Choosing operators to bound an observable: two Zn–O π bonds and one empty orbital of ZnO(CO) with its C–O4 bond stretched to 3.00 Å

ZnO(CO), linear at the metal, with its C–O4 bond stretched from 1.15 to 3.00 Å. It lies along z. Bond lengths in Å: Zn–O2 1.61. We keep 4 electrons in 5 localized RHF/def2-SVP orbitals, and freeze the other 48. Filled in the mean field: 1 = πx(Zn–O2), 2 = πy(Zn–O2). Empty: 3 = py(C), 4 = πx*(Zn–O2), 5 = πy*(Zn–O2).

Let a_p and b_p remove an up and a down electron from orbital p, and E_pq = a_p†a_q + b_p†b_q. Then H = Σ h_pq E_pq + ½ Σ (pq|rs) (E_pq E_rs − δ_qr E_ps) is defined by these rounded integrals, with h_pq = h_qp and (pq|rs) = (qp|rs) = (rs|pq). Any others are set to zero. That can drop small repulsion integrals, apart from their mean field, which we add to h. With that and the rounding, this H is only a model of the active space. Energies are in millihartree.
h11 = −1975, h22 = −1975, h33 = −782, h44 = −1025, h55 = −1025, h14 = 393, h23 = 244, h25 = 393, h35 = −187
(11|11) = 588, (11|22) = 535, (11|33) = 197, (11|44) = 357, (11|55) = 335, (22|22) = 588, (22|33) = 203, (22|44) = 335, (22|55) = 357, (33|33) = 590, (33|44) = 241, (33|55) = 248, (44|44) = 355, (44|55) = 319, (55|55) = 355
(12|12) = 27, (13|13) = 3, (14|14) = 88, (15|15) = 8, (23|23) = 40, (24|24) = 8, (25|25) = 88, (35|35) = 11, (45|45) = 18
(11|14) = −147, (11|23) = −79, (11|25) = −128, (11|35) = 28, (22|14) = −128, (22|23) = −91, (22|25) = −147, (22|35) = 32, (33|14) = 14, (33|23) = 85, (33|25) = 13, (33|35) = −38, (44|14) = −14, (44|23) = −22, (44|25) = −19, (44|35) = 5, (55|14) = −19, (55|23) = −25, (55|25) = −14, (55|35) = 5
(12|13) = −6, (12|15) = −9, (12|24) = −9, (12|34) = 2, (12|45) = 11, (13|15) = 2, (13|24) = 2, (13|45) = −2, (14|23) = 33, (14|25) = 72, (14|35) = −15, (15|24) = 8, (15|45) = 3, (23|25) = 38, (23|35) = −15, (24|45) = 3, (25|35) = −17

E₀ is the lowest energy of this finite-basis H for 4 electrons with total spin 0. ⟨H⟩ is linear in the moments γ_pq = ⟨E_pq⟩ and Γ(pq|rs) = ⟨E_pq E_rs⟩ − δ_qr γ_ps, the spin-free one- and two-electron reduced density matrices (RDMs). As H is real, we can take the state to be real, with γ_pq = γ_qp and Γ(pq|rs) = Γ(rs|pq) = Γ(qp|sr). Minimizing ⟨H⟩ over all values of the moments that meet a chosen set of necessary conditions is a semidefinite program, and gives a lower bound (the variational 2-RDM method, or bootstrap).

Our operators are the excitations E_pq, the triplet excitations M_pq = √6 b_p†a_q, the singlet pairs S_pq = b_q a_p + b_p a_q, the triplet pairs T_pq = √6 a_q a_p, the hole pairs S† and T†, and c_p = √2 a_p and c†. The square roots only clear fractions. Averaging a state over all directions of its spin leaves γ and Γ unchanged, so we always do so, for trial states too. Then γ and Γ determine the averages of our operators' products. Normal ordering gives
⟨E_pq†E_rs⟩ = δ_pr γ_qs + Γ(qp|rs)
⟨M_pq†M_rs⟩ = 3δ_pr γ_qs − Γ(qp|rs) − 2Γ(qs|rp)
⟨S_pq†S_rs⟩ = Γ(pr|qs) + Γ(ps|qr)
⟨T_pq†T_rs⟩ = Γ(pr|qs) − Γ(ps|qr)
For holes, add 2δ_pq w_rs + 2δ_rs w_pq − δ_ps w_rq − δ_rq w_ps to each Γ(pq|rs), where w = δ − γ.

The N-representability conditions that we impose are:
- Sum rules, two for the number of electrons and one for the total spin: Σ γ_pp = 4, Σ_r Γ(pq|rr) = 3γ_pq and Σ_r Γ(pr|rq) = 0.
- Box bounds: 0 ≤ γ_pp ≤ 2, 0 ≤ Γ(pp|qq) ≤ 4, and any other γ is within ±1 and Γ within ±2.
- ⟨A†A⟩ ≥ 0 for each single operator A above.
- The square O†O has ⟨O†O⟩ ≥ 0 for every real combination O of the operators in a chosen basis, so that their moment matrix ⟨A†B⟩ is positive semidefinite. It has a block for each type of operator, and the constant 1 counts as type E. Complete blocks give the P (S, T), Q (S†, T†) and G (E, M) conditions.

This H is small enough to diagonalize, so we do that first. To make a trial state, we take the main kets of the exact lowest state, and optimize and round their amplitudes. This trial state, which we don't normalize, gives an upper bound. In its kets, pq creates the singlet pair a_p†b_q† + a_q†b_p†, and pp creates a_p†b_p†.
ψ = 200|11 22⟩ + 46|11 23⟩ − 30|11 33⟩ − 27|11 35⟩ − 26|11 55⟩ + 17|11 25⟩ − 15|22 44⟩ − 14|14 23⟩ − 12|14 25⟩ + 6|14 33⟩ + 5|14 35⟩ + 5|14 55⟩ + 4|25 44⟩ + 3|12 45⟩ + 3|23 44⟩ + 2|12 34⟩
Its energy is U ≈ −4700.587, and its correlation energy, counted from its first ket, is 63. The orbitals hold 1.95, 1.74, 0.17, 0.05 and 0.09 electrons. By the gap we mean U minus the lower bound, and by a gain or loss a rise or fall of the lower bound. We also solve with complete blocks beforehand, and use that bound and E₀ to judge our progress and decide when to stop.

We want to bound X = γ44 − Γ(44|44) in the lowest state with this number and spin. It is the probability that orbital 4 holds exactly one electron, and is 0.038 in ψ. That lowest state has ⟨H⟩ ≤ U, so we add that to the conditions, and find the least and the greatest X that they allow. We start from the 77 operators that come nearest to annihilating ψ, add 5 by a greedy search for the energy's bound, and drop 31 that add little to it. That gives this basis:
Block E: all but E11, E13, E22, E31, E32, E42, E43, E45 and E51
Block M: all but M11, M12, M31, M32, M34, M41, M42, M43 and M52
Block S: all but S11, S12, S13, S14 and S34
Block S†: S11†, S22†, S23†, S25†
Block T: T14, T23, T25, T35

We first find the interval that complete blocks allow, so that we can stop if ours gets nearly as narrow. At each step we look for single operators or groups of up to three that would rule out the solution at either end, and shortlist them by cheap estimates that use ψ. We try each candidate by solving for both ends again, and keep the one that narrows the interval most per operator. Those that we show or work through are picked afterwards: the winner, the best for each end and for the energy, and a sample that favours the better ones. We give each with the lowest eigenvalue that its block would have at each end's solution, and with what it would gain for the energy's own lower bound. The ends are rounded outwards, and their rises and falls follow from the rounded ends. Choices are made before rounding, and ties or very near ties are broken arbitrarily. Gains, losses and computed bounds follow from the rounded gaps, so a very small gain or loss shows as zero. Moments, matrix entries, weights and other diagnostics are each rounded from unrounded values, so they can disagree in the last digits, or show as zero when small. Numbers are computed in floating point unless they are called proved. Proved bounds are also rounded outwards, and the proof rounds U up. By the minimizer we mean the optimal moments, taken near their analytic centre if they aren't unique.

Step 1. Now 0.000 ≤ X ≤ 0.328, and the gap is 58.7. We try 23 candidates, and show 7.
The solution with the greatest X has Γ(13|13) = −2 (0.00 in ψ; coefficient 3 in ⟨H⟩, counting every term with this moment), γ11 = 1.72, γ33 = 0.34, Γ(11|33) = 0.56 and Γ(13|31) = −0.34. For O = M13 − 0.7 M31,
⟨O†O⟩ = [3γ33 − 2Γ(11|33) − Γ(13|31)] + 0.49[3γ11 − 2Γ(11|33) − Γ(13|31)] + 4.2Γ(13|13) = 0.24 + 2.15 − 8.40 = −6.01, against 2.7 in ψ.
add | eigenvalue at the least X | at the greatest | rise of the least X | fall of the greatest | gain for the energy
E13, E31, E42 | −2.2 | −2.7 | 0.000 | 0.062 | 13.8
E13, E42 | −0.94 | −1.6 | 0.000 | 0.036 | 7.3
E32 | −0.39 | −0.20 | 0.000 | 0.079 | 29.3
M31 | −5.0 | −5.0 | 0.000 | 0.080 | 21.8
M41 | −2.6 | −3.5 | 0.000 | 0.062 | 11.4
M42 | −1.8 | −2.1 | 0.000 | 0.064 | 16.2
T12, T13, T34 | −0.33 | −0.35 | 0.000 | 0.010 | 2.1
We keep M31, which moves an electron from πx(Zn–O2) to py(C) and flips its spin.

Step 2. Now 0.000 ≤ X ≤ 0.248, and the gap is 36.9. We try 23 candidates, and show 7.
The solution with the greatest X has Γ(15|24) = −0.58 (0.06 in ψ; coefficient 16 in ⟨H⟩), Γ(11|22) = 2.84, Γ(12|21) = −1.32, Γ(14|25) = −0.22, Γ(44|55) = 0.04 and Γ(45|54) = 0.00. For O = S45 + 0.4 S12,
⟨O†O⟩ = [Γ(44|55) + Γ(45|54)] + 0.16[Γ(11|22) + Γ(12|21)] + 0.8[Γ(14|25) + Γ(15|24)] = 0.04 + 0.24 − 0.64 = −0.36, against 0.19 in ψ.
add | at the least | at the greatest | rise | fall | energy
E11 | −0.021 | −0.0076 | 0.000 | 0.001 | 0.3
E32 | −0.34 | −0.16 | 0.000 | 0.074 | 22.3
M32 | −1.0 | −0.55 | 0.000 | 0.011 | 9.6
M41 | −1.0 | −1.3 | 0.000 | 0.049 | 10.4
M42 | −0.13 | −0.21 | 0.000 | 0.014 | 1.8
S12 | −0.30 | −0.32 | 0.000 | 0.016 | 2.3
S44† | −0.025 | −0.40 | 0.000 | 0.013 | 0.9
We keep E32, which moves an electron from πy(Zn–O2) to py(C).

Step 3. Now 0.000 ≤ X ≤ 0.174, and the gap is 14.60. We try 23 candidates, and show 7.
The solution with the least X has Γ(15|24) = −0.34 (0.06 in ψ; coefficient 16 in ⟨H⟩). For A = M25, B = M14, C = M41 and D = M52,
⟨A†A⟩ = 3γ55 − 2Γ(22|55) − Γ(25|52) = 0.15
⟨A†B⟩ = −2Γ(12|54) − Γ(14|52) = 0.05, ⟨B†B⟩ = 3γ44 − 2Γ(11|44) − Γ(14|41) = 0.18
⟨A†C⟩ = −Γ(14|25) − 2Γ(15|24) = 0.78, ⟨B†C⟩ = −3Γ(14|14) = 0.54, ⟨C†C⟩ = 3γ11 − 2Γ(11|44) − Γ(14|41) = 5.22
⟨A†D⟩ = −3Γ(25|25) = 0.59, ⟨B†D⟩ = −Γ(14|25) − 2Γ(15|24) = 0.78, ⟨C†D⟩ = −2Γ(12|54) − Γ(14|52) = 0.05, ⟨D†D⟩ = 3γ22 − 2Γ(22|55) − Γ(25|52) = 4.89
So O = A + 0.8B − 0.2C − 0.2D has ⟨O†O⟩ = −0.22, against 0.27 in ψ.
add | at the least | at the greatest | rise | fall | energy
E45 | 0.0001 | −0.046 | 0.000 | 0.003 | 0.11
E51 | −0.081 | −0.11 | 0.000 | 0.010 | 2.32
M41 | −0.15 | −0.77 | 0.000 | 0.067 | 6.77
M41, M52 | −0.22 | −1.0 | 0.000 | 0.074 | 7.94
M43 | −0.075 | −0.032 | 0.000 | 0.000 | 0.29
S11 | −0.089 | −0.52 | 0.000 | 0.066 | 2.96
T15, T24 | 0.0007 | −0.032 | 0.000 | 0.000 | 0.01
We keep M41, which moves an electron from πx(Zn–O2) to πx*(Zn–O2) and flips its spin.

Step 4. Now 0.0002 ≤ X ≤ 0.1063, and the gap is 7.83. We try 25 candidates, and show 8.
The solution with the greatest X has Γ(14|52) = 0.133 (0.08 in ψ; coefficient 144 in ⟨H⟩), Γ(12|54) = −0.103 (−0.05 in ψ; coefficient 22 in ⟨H⟩), Γ(11|55) = 0.13, Γ(15|51) = −0.08, Γ(22|44) = 0.11 and Γ(24|42) = −0.06. For O = T24 + 0.9 T15,
⟨O†O⟩ = [Γ(22|44) − Γ(24|42)] + 0.81[Γ(11|55) − Γ(15|51)] + 1.8[Γ(12|54) − Γ(14|52)] = 0.170 + 0.170 − 0.425 = −0.085, against 0.045 in ψ.
add | at the least | at the greatest | rise | fall | energy
E11 | −0.018 | −0.012 | 0.0004 | 0.0018 | 0.75
M32 | −0.041 | −0.015 | 0.0001 | 0.0017 | 0.41
M34 | −0.032 | −0.11 | 0.0001 | 0.0105 | 0.94
S11 | −0.086 | −0.13 | 0.0004 | 0.0189 | 1.16
S12 | −0.033 | −0.038 | 0.0011 | 0.0042 | 1.60
S14† | −0.043 | −0.093 | 0.0000 | 0.0078 | 0.40
S44† | −0.075 | −0.030 | 0.0002 | 0.0018 | 0.89
T15, T24 | 0 | −0.047 | 0.0000 | 0.0041 | 0.05
We keep S11, which takes a singlet pair from πx(Zn–O2).

Step 5. Now 0.0006 ≤ X ≤ 0.0874, and the gap is 6.67. We try 25 candidates, and show 8.
The solution with the least X has Γ(11|14) = 0.03 (−0.10 in ψ; coefficient −294 in ⟨H⟩) and Γ(11|11) = 1.77 (1.91 in ψ). For A = S11†, B = S14† and C = S44†,
⟨A†A⟩ = 4 − 4γ11 + 2Γ(11|11) = 0.04
⟨A†B⟩ = −2γ14 + 2Γ(11|14) = 0.098, ⟨B†B⟩ = 2 − γ11 − γ44 + Γ(11|44) + Γ(14|41) = 0.09
⟨A†C⟩ = 2Γ(14|14) = −0.36, ⟨B†C⟩ = −2γ14 + 2Γ(14|44) = 0.03, ⟨C†C⟩ = 4 − 4γ44 + 2Γ(44|44) = 3.90
So O = A − 0.7B + 0.1C has ⟨O†O⟩ = −0.090, against 0.0059 in ψ.
add | at the least | at the greatest | rise | fall | energy
E11 | −0.021 | −0.0049 | 0.0014 | 0.0007 | 0.74
M34 | −0.025 | −0.085 | 0.0003 | 0.0066 | 0.93
M42 | −0.086 | −0.023 | 0.0005 | 0.0012 | 0.79
M52 | −0.048 | −0.030 | 0.0004 | 0.0047 | 0.97
S12 | −0.035 | −0.040 | 0.0028 | 0.0054 | 1.75
S13, S34 | −0.035 | −0.015 | 0.0016 | 0.0013 | 1.14
S34 | −0.020 | −0.0092 | 0.0006 | 0.0003 | 0.85
S14†, S44† | −0.10 | −0.078 | 0.0015 | 0.0072 | 1.54
We keep S12, which takes a singlet pair from πx(Zn–O2) and πy(Zn–O2).

Step 6. Now 0.0034 ≤ X ≤ 0.0820, and the gap is 4.92. We try 25 candidates, and show 7.
The solution with the greatest X has Γ(14|44) = −0.017 (−0.008 in ψ; coefficient −28 in ⟨H⟩), Γ(14|14) = −0.120 (−0.104 in ψ; coefficient 88 in ⟨H⟩), Γ(11|11) = 1.78, Γ(11|14) = −0.11, Γ(11|44) = 0.07, Γ(14|41) = 0.07 and Γ(44|44) = 0.0093. For O = S44 + 0.4 S14 + 0.1 S11,
⟨O†O⟩ = 2Γ(44|44) + 0.16[Γ(11|44) + Γ(14|41)] + 0.02Γ(11|11) + 1.6Γ(14|44) + 0.4Γ(14|14) + 0.16Γ(11|14) = 0.0186 + 0.0224 + 0.0356 − 0.0272 − 0.0480 − 0.0176 = −0.0162, against 0.0026 in ψ.
add | at the least | at the greatest | rise | fall | energy
M12 | −0.038 | −0.10 | 0.0005 | 0.0031 | 0.48
M32 | −0.033 | −0.016 | 0.0009 | 0.0007 | 0.14
M34 | −0.027 | −0.049 | 0.0003 | 0.0031 | 0.37
M52 | −0.029 | −0.019 | 0.0007 | 0.0020 | 0.29
S14 | −0.029 | −0.034 | 0.0004 | 0.0056 | 0.17
S34 | −0.020 | −0.017 | 0.0041 | 0.0006 | 0.90
S14†, S44† | −0.075 | −0.070 | 0.0031 | 0.0065 | 0.89
We keep S14, which takes a singlet pair from πx(Zn–O2) and πx*(Zn–O2).

Step 7. Now 0.0038 ≤ X ≤ 0.0764, and the gap is 4.75. We try 24 candidates, and show 10.
The solution with the least X has Γ(13|34) = −0.024 (0.04 in ψ; coefficient 0 in ⟨H⟩), Γ(33|44) = 0.008 (0.024 in ψ), Γ(11|33) = 0.33, Γ(13|31) = −0.12, Γ(14|33) = −0.056 and Γ(34|43) = −0.008. For O = S34 + 0.3 S13,
⟨O†O⟩ = [Γ(33|44) + Γ(34|43)] + 0.09[Γ(11|33) + Γ(13|31)] + 0.6[Γ(13|34) + Γ(14|33)] = 0.000 + 0.019 − 0.048 = −0.029, against 0.0017 in ψ.
add | at the least | at the greatest | rise | fall | energy
E31 | −0.013 | −0.0091 | 0.0007 | 0.0005 | 0.38
E42 | −0.034 | −0.0070 | 0.0022 | 0.0007 | 0.46
M32 | −0.031 | −0.016 | 0.0009 | 0.0004 | 0.14
M34 | −0.027 | −0.042 | 0.0003 | 0.0033 | 0.41
M42 | −0.079 | −0.0039 | 0.0013 | 0.0002 | 0.63
M43 | −0.046 | −0.0074 | 0.0012 | 0.0003 | 0.46
S13, S34 | −0.038 | −0.027 | 0.0074 | 0.0041 | 1.44
S34 | −0.020 | −0.023 | 0.0043 | 0.0014 | 1.01
S14† | −0.027 | −0.036 | 0.0007 | 0.0028 | 0.22
T13, T15, T24 | 0 | −0.011 | 0.0000 | 0.0005 | 0.00
We keep S13 and S34.

Step 8. Now 0.0112 ≤ X ≤ 0.0723, and the gap is 3.31. We try 23 candidates, and show 6.
The solution with the least X has Γ(24|24) = −0.14 (0.00 in ψ; coefficient 8 in ⟨H⟩). For A = E24, B = E21 and C = E42,
⟨A†A⟩ = γ44 + Γ(24|42) = 0.006
⟨A†B⟩ = γ14 + Γ(12|24) = −0.032, ⟨B†B⟩ = γ11 + Γ(12|21) = 0.24
⟨A†C⟩ = Γ(24|24) = −0.142, ⟨B†C⟩ = Γ(12|42) = 0.01, ⟨C†C⟩ = γ22 + Γ(24|42) = 1.72
So O = A + 0.1B + 0.1C has ⟨O†O⟩ = −0.0090, against 0.023 in ψ.
add | at the least | at the greatest | rise | fall | energy
E13 | −0.00012 | −0.0048 | 0.0000 | 0.0005 | 0.04
E31 | −0.0052 | −0.0065 | 0.0011 | 0.0010 | 0.23
E42 | −0.015 | −0.0074 | 0.0020 | 0.0009 | 0.13
E45 | −0.0064 | −0.010 | 0.0004 | 0.0021 | 0.10
M34 | −0.017 | −0.014 | 0.0002 | 0.0009 | 0.07
M52 | −0.0088 | −0.0054 | 0.0007 | 0.0004 | 0.14
We keep E42, which moves an electron from πy(Zn–O2) to πx*(Zn–O2).

Step 9. Now 0.0132 ≤ X ≤ 0.0714, and the gap is 3.18. We try 23 candidates, and show 9.
The solution with the greatest X has Γ(12|42) = 0.025 (0.000 in ψ; coefficient −18 in ⟨H⟩) and γ22 = 1.70 (1.74 in ψ). For A = M12, B = M24, C = M45 and D = M21,
⟨A†A⟩ = 3γ22 − 2Γ(11|22) − Γ(12|21) = 0.092
⟨A†B⟩ = −3Γ(12|42) = −0.074, ⟨B†B⟩ = 3γ44 − 2Γ(22|44) − Γ(24|42) = 0.12
⟨A†C⟩ = −Γ(12|54) − 2Γ(14|52) = −0.149, ⟨B†C⟩ = −3Γ(24|54) = 0.000, ⟨C†C⟩ = 3γ55 − 2Γ(44|55) − Γ(45|54) = 0.25
⟨A†D⟩ = −3Γ(12|12) = −0.01, ⟨B†D⟩ = 3γ14 − Γ(12|24) − 2Γ(14|22) = −0.24, ⟨C†D⟩ = −Γ(12|45) − 2Γ(15|42) = 0.02, ⟨D†D⟩ = 3γ11 − 2Γ(11|22) − Γ(12|21) = 0.70
So O = A + 0.8B + 0.5C + 0.3D has ⟨O†O⟩ = −0.088, against 0.034 in ψ.
add | at the least | at the greatest | rise | fall | energy
E22 | −0.0010 | −0.0033 | 0.0003 | 0.0004 | 0.12
E31, E51 | −0.010 | −0.013 | 0.0018 | 0.0024 | 0.46
E45 | −0.00018 | −0.011 | 0.0000 | 0.0020 | 0.13
E51 | −0.0040 | −0.0049 | 0.0010 | 0.0011 | 0.17
M12 | −0.00050 | −0.062 | 0.0000 | 0.0016 | 0.06
S14†, S35†, S44† | −0.025 | −0.047 | 0.0014 | 0.0042 | 0.47
S14†, S44† | −0.021 | −0.041 | 0.0011 | 0.0038 | 0.41
S14†, S55† | −0.013 | −0.034 | 0.0012 | 0.0031 | 0.31
S44†, S55† | −0.022 | −0.020 | 0.0016 | 0.0023 | 0.38
We keep S14† and S44†.

Step 10. Now 0.0143 ≤ X ≤ 0.0676, and the gap is 2.769. We try 21 candidates, and show 9.
The solution with the greatest X has γ35 = 0.136 (0.113 in ψ; coefficient −374 in ⟨H⟩) and Γ(15|51) = −0.095 (−0.082 in ψ; coefficient 8 in ⟨H⟩). For A = E15, B = E13 and C = E24,
⟨A†A⟩ = γ55 + Γ(15|51) = 0.0071
⟨A†B⟩ = γ35 + Γ(13|51) = 0.0145, ⟨B†B⟩ = γ33 + Γ(13|31) = 0.024
⟨A†C⟩ = Γ(15|42) = −0.0040, ⟨B†C⟩ = Γ(13|42) = 0.001, ⟨C†C⟩ = γ44 + Γ(24|42) = 0.018
So O = A − 0.6B + 0.2C has ⟨O†O⟩ = −0.0028, against 0.0011 in ψ.
add | at the least | at the greatest | rise | fall | energy
E13 | −0.0021 | −0.0043 | 0.0003 | 0.0007 | 0.089
E31 | −0.0049 | −0.0084 | 0.0009 | 0.0008 | 0.138
E31, E45, E51 | −0.012 | −0.017 | 0.0020 | 0.0035 | 0.421
E31, E51 | −0.010 | −0.014 | 0.0019 | 0.0020 | 0.343
M12 | −0.00046 | −0.013 | 0.0000 | 0.0004 | 0.027
M32, M52 | −0.030 | −0.017 | 0.0023 | 0.0009 | 0.248
M52 | −0.011 | −0.0067 | 0.0013 | 0.0005 | 0.131
S35†, S55† | −0.021 | −0.018 | 0.0015 | 0.0018 | 0.291
S55† | −0.010 | −0.0091 | 0.0009 | 0.0011 | 0.171
We keep S55†, which puts a singlet pair into πy*(Zn–O2).

Step 11. Now 0.0152 ≤ X ≤ 0.0665, and the gap is 2.598. We try 21 candidates, and show 8.
The solution with the least X has γ44 = 0.038 (0.049 in ψ). For A = E24, B = E34, C = E31 and D = E51,
⟨A†A⟩ = γ44 + Γ(24|42) = 0.0053
⟨A†B⟩ = Γ(24|43) = 0.0085, ⟨B†B⟩ = γ44 + Γ(34|43) = 0.035
⟨A†C⟩ = Γ(13|24) = 0.081, ⟨B†C⟩ = γ14 + Γ(13|34) = −0.06, ⟨C†C⟩ = γ11 + Γ(13|31) = 1.80
⟨A†D⟩ = Γ(15|24) = 0.073, ⟨B†D⟩ = Γ(15|34) = 0.02, ⟨C†D⟩ = Γ(13|51) = −0.10, ⟨D†D⟩ = γ11 + Γ(15|51) = 1.86
So O = A − 0.3B − 0.06C − 0.04D has ⟨O†O⟩ = −0.0049, against 0.0049 in ψ.
add | at the least | at the greatest | rise | fall | energy
E31 | −0.0046 | −0.0075 | 0.0009 | 0.0007 | 0.124
E31, E45, E51 | −0.012 | −0.015 | 0.0019 | 0.0033 | 0.426
E31, E51 | −0.0092 | −0.013 | 0.0018 | 0.0021 | 0.348
E51 | −0.0033 | −0.0033 | 0.0010 | 0.0006 | 0.107
M12, M42 | −0.0016 | −0.022 | 0.0001 | 0.0005 | 0.096
M34 | −0.0022 | −0.0071 | 0.0001 | 0.0007 | 0.062
M43 | −0.00064 | −0.00046 | 0.0000 | 0.0000 | 0.029
M52 | −0.0092 | −0.0052 | 0.0010 | 0.0003 | 0.098
We keep E31 and E51.

Step 12. Now 0.0170 ≤ X ≤ 0.0644, and the gap is 2.250. We try 18 candidates, and show 6.
The solution with the least X has Γ(15|51) = −0.085 (−0.082 in ψ; coefficient 8 in ⟨H⟩) and Γ(13|51) = −0.1036 (−0.1062 in ψ; coefficient 4 in ⟨H⟩). For A = E15, B = E13 and C = E42,
⟨A†A⟩ = γ55 + Γ(15|51) = 0.0031
⟨A†B⟩ = γ35 + Γ(13|51) = 0.0100, ⟨B†B⟩ = γ33 + Γ(13|31) = 0.027
⟨A†C⟩ = Γ(15|24) = 0.046, ⟨B†C⟩ = Γ(13|24) = 0.05, ⟨C†C⟩ = γ22 + Γ(24|42) = 1.72
So O = A − 0.3B − 0.02C has ⟨O†O⟩ = −0.0010, against 0.0017 in ψ.
add | at the least | at the greatest | rise | fall | energy
E13 | −0.0024 | −0.0031 | 0.0003 | 0.0003 | 0.056
E45 | −0.0018 | −0.0090 | 0.0001 | 0.0012 | 0.078
M52 | −0.0073 | −0.0054 | 0.0008 | 0.0004 | 0.098
S33† | −0.00048 | −0.00091 | 0.0001 | 0.0001 | 0.011
S33†, S35† | −0.025 | −0.018 | 0.0010 | 0.0014 | 0.218
S35† | −0.0084 | −0.0088 | 0.0007 | 0.0009 | 0.138
We keep S35†, which puts a singlet pair into py(C) and πy*(Zn–O2).

Step 13. Now 0.0177 ≤ X ≤ 0.0635, and the gap is 2.112. We try 16 candidates, and show 10.
The solution with the greatest X has Γ(15|51) = −0.093 (−0.082 in ψ; coefficient 8 in ⟨H⟩) and Γ(12|54) = −0.069 (−0.050 in ψ; coefficient 22 in ⟨H⟩). For A = E15, B = E45 and C = E12,
⟨A†A⟩ = γ55 + Γ(15|51) = 0.007
⟨A†B⟩ = Γ(15|54) = 0.027, ⟨B†B⟩ = γ55 + Γ(45|54) = 0.093
⟨A†C⟩ = γ25 + Γ(12|51) = −0.008, ⟨B†C⟩ = Γ(12|54) = −0.069, ⟨C†C⟩ = γ22 + Γ(12|21) = 0.061
So O = A − 0.6B − 0.5C has ⟨O†O⟩ = −0.010, against 0.0005 in ψ.
add | at the least | at the greatest | rise | fall | energy
E11 | −0.0017 | −0.00057 | 0.0004 | 0.0002 | 0.070
E22 | −0.0011 | −0.00056 | 0.0004 | 0.0002 | 0.070
E45 | −0.0013 | −0.0084 | 0.0000 | 0.0011 | 0.065
M32, M52 | −0.016 | −0.010 | 0.0008 | 0.0006 | 0.103
M34 | −0.00084 | −0.0013 | 0.0000 | 0.0001 | 0.002
M42 | −0.000019 | −0.00022 | 0.0000 | 0.0000 | 0.002
M43 | −0.00026 | −0.00065 | 0.0000 | 0.0001 | 0.005
M52 | −0.0062 | −0.0039 | 0.0005 | 0.0003 | 0.067
S33† | −0.0088 | −0.0051 | 0.0003 | 0.0005 | 0.080
T24, T34, T45 | 0 | −0.0022 | 0.0000 | 0.0002 | 0.002
We keep E45, which moves an electron from πy*(Zn–O2) to πx*(Zn–O2).

Step 14. Now 0.0177 ≤ X ≤ 0.0624, and the gap is 2.047. We try 16 candidates, and show 9.
The solution with the greatest X has Γ(14|25) = −0.25 (−0.19 in ψ; coefficient 144 in ⟨H⟩) and Γ(14|55) = −0.052 (−0.044 in ψ; coefficient −38 in ⟨H⟩). For A = T45, B = T15 and C = T12,
⟨A†A⟩ = Γ(44|55) − Γ(45|54) = 0.0370
⟨A†B⟩ = Γ(14|55) − Γ(15|54) = −0.0740, ⟨B†B⟩ = Γ(11|55) − Γ(15|51) = 0.261
⟨A†C⟩ = Γ(14|25) − Γ(15|24) = −0.342, ⟨B†C⟩ = Γ(11|25) − Γ(12|51) = 0.178, ⟨C†C⟩ = Γ(11|22) − Γ(12|21) = 4.94
So O = A + 0.24B + 0.06C has ⟨O†O⟩ = −0.0016, against 0.0023 in ψ.
add | at the least | at the greatest | rise | fall | energy
E43 | −0.0015 | −0.00078 | 0.0002 | 0.0002 | 0.035
M11, M32, M52 | −0.020 | −0.0032 | 0.0008 | 0.0001 | 0.073
M32, M52 | −0.017 | −0.0032 | 0.0008 | 0.0001 | 0.073
M34 | −0.00068 | −0.0013 | 0.0000 | 0.0001 | 0.002
M42 | −0.000031 | −0.00082 | 0.0000 | 0.0000 | 0.004
S33† | −0.0081 | −0.0041 | 0.0003 | 0.0004 | 0.071
M52 | −0.0064 | −0.0016 | 0.0006 | 0.0001 | 0.040
T12, T15, T45 | 0 | −0.0015 | 0.0000 | 0.0001 | 0.000
T12, T34, T45 | 0 | −0.0011 | 0.0000 | 0.0001 | 0.000
We keep S33†, which puts a singlet pair into py(C).

We have added 17 operators. We stop here, because little is left to gain in this way. A greedy search for the energy's bound, in which we allow larger groups, would have added E11, E31, E32, E42, E51, M31, M41, S11, S12, S13, S14, S34, S14†, S33†, S35†, S44† and S55† instead.
basis | least X | greatest X | energy's gap
chosen for X | 0.018 | 0.062 | 1.976
chosen for the energy | 0.018 | 0.063 | 1.970
complete | 0.019 | 0.061 | 1.768

For a proof, we bound H + fX from below with our basis, where 1/|f| is about the multiplier of the energy condition at each end. The certificates, rounded to rational numbers and verified in exact arithmetic, prove that in every state with this number and spin:
⟨H⟩ + 230X ≥ −4696.43, so ⟨H⟩ ≤ −4700.58 gives X ≥ 0.018.
⟨H⟩ − 140X ≥ −4709.27, so ⟨H⟩ ≤ −4700.58 gives X ≤ 0.063.
So we have proved 0.018 ≤ X ≤ 0.063 in the lowest state of this H with this number and spin. The exact state from our earlier diagonalization has X ≈ 0.038.